Quenched free energy of a disordered gas of trimers on a chain

Rods cover three consecutive sites of an infinite chain without overlapping. A step adds a site, with weight u if a rod starts there or v if it is empty. Steps are independently of type A with (u, v) = (2, 1) or B with (u, v) = (1, 2), equally likely. Bound γ = lim ⟨ln Z⟩/N = −βf per step.

Bounds are rounded outwards (lower ones down, upper ones up), and the gaps between them come from the printed numbers.

The state is how many further sites are already covered, 0, 1 or 2. From the old state (row) to the new (column), the transfer matrices are A = [1 0 2; 1 0 0; 0 1 0] and B = [2 0 1; 1 0 0; 0 1 0].

By Jensen, averaging Z itself bounds γ from above: (1/2)A + (1/2)B = [3 0 3; 2 0 0; 0 2 0]/2 has the characteristic polynomial 2λ³ − 3λ² − 3 and top eigenvalue 1.9108, so γ ≤ 0.6476. Multiplying each type's matrix by some c > 0 only adds ⟨ln c⟩ to γ, but can improve this annealed bound (Morita). Annealing shifts the types' frequencies to 0.434 and 0.566, and c = (9, 7) counters that. It gives [23 0 25; 16 0 0; 0 16 0]/2, with eigenvalue 15.0377, and subtracting (1/2) ln 9 + (1/2) ln 7 leaves γ ≤ 0.6390. Such weights on runs of 2, 3 and 4 steps give 0.638848, 0.638806 and 0.6387801. From below, ln Z is convex in the entries' logarithms, so each entry may be replaced by its geometric mean: [1.41421 0 1.41421; 1 0 0; 0 1 0] has eigenvalue 1.8345, and γ ≥ 0.6067.

End the product of matrices with the column e = (4, 2, 1), which doesn't change γ. A step M after the k steps W multiplies Z by a weighted mean of the ratios of WMe's components to We's, whatever came earlier. So the mean logarithms of the least and greatest ratio bound γ.
k = 0: Ae = (6, 4, 2): 3/2 to 2; Be = (9, 4, 2): 2 to 9/4. So (1/2) ln(3/2) + (1/2) ln 2 ≤ γ ≤ (1/2) ln 2 + (1/2) ln(9/4), or 0.549 ≤ γ ≤ 0.753.
k = 1: AAe = (10, 6, 4): 3/2 to 2; ABe = (13, 9, 4): 2 to 9/4; BAe = (14, 6, 4): 3/2 to 2; BBe = (20, 9, 4): 2 to 9/4. So (1/2) ln(3/2) + (1/2) ln 2 ≤ γ ≤ (1/2) ln 2 + (1/2) ln(9/4), or 0.549 ≤ γ ≤ 0.753.
k = 2: AAAe = (18, 10, 6): 3/2 to 9/5; AABe = (21, 13, 9): 21/10 to 9/4; ABAe = (22, 14, 6): 3/2 to 22/13; ABBe = (28, 20, 9): 28/13 to 9/4; BAAe = (24, 10, 6): 3/2 to 12/7; BABe = (30, 13, 9): 15/7 to 9/4; BBAe = (32, 14, 6): 3/2 to 8/5; BBBe = (44, 20, 9): 11/5 to 9/4. So 0.585 ≤ γ ≤ 0.671.
k = 3: AAAAe = (30, 18, 10): 5/3 to 9/5; AAABe = (39, 21, 13): 21/10 to 13/6; AABAe = (34, 22, 14): 14/9 to 22/13; AABBe = (46, 28, 20): 28/13 to 20/9; ABAAe = (36, 24, 10): 18/11 to 12/7; ABABe = (48, 30, 13): 15/7 to 24/11; ABBAe = (44, 32, 14): 14/9 to 8/5; ABBBe = (62, 44, 20): 11/5 to 20/9; BAAAe = (42, 18, 10): 5/3 to 9/5; BAABe = (51, 21, 13): 21/10 to 13/6; BABAe = (50, 22, 14): 14/9 to 22/13; BABBe = (65, 28, 20): 28/13 to 20/9; BBAAe = (54, 24, 10): 5/3 to 12/7; BBABe = (69, 30, 13): 15/7 to 13/6; BBBAe = (70, 32, 14): 14/9 to 8/5; BBBBe = (97, 44, 20): 11/5 to 20/9. So 0.619 ≤ γ ≤ 0.659.

Gaps are relative to the plain annealed bound's excess over the last row's midpoint, 0.0088.
k | sequences | γ ≥ | γ ≤ | gap | time
3 | 16 | 0.619 | 0.659 | 455% | <0.01 s
4 | 32 | 0.629 | 0.656 | 307% | <0.01 s
5 | 64 | 0.6341 | 0.6424 | 94% | <0.01 s
6 | 128 | 0.6347 | 0.6415 | 77% | <0.01 s
7 | 256 | 0.6377 | 0.6404 | 31% | <0.01 s
8 | 512 | 0.6380 | 0.6396 | 18% | <0.01 s
10 | 2,048 | 0.63862 | 0.63895 | 3.8% | 0.01 s
12 | 8,192 | 0.638728 | 0.638813 | 0.97% | 0.03 s
14 | 32,768 | 0.638766 | 0.638791 | 0.28% | 0.1 s
16 | 131,072 | 0.6387721 | 0.6387790 | 0.078% | 0.7 s
18 | 524,288 | 0.6387755 | 0.6387774 | 0.022% | 2 s

The periodic chain AB = [2 2 1; 2 0 1; 1 0 0] grows at 0.6351 per step, below γ. Long pure stretches, with eigenvalues 1.6956 and 2.2056, give 0.6595, above γ.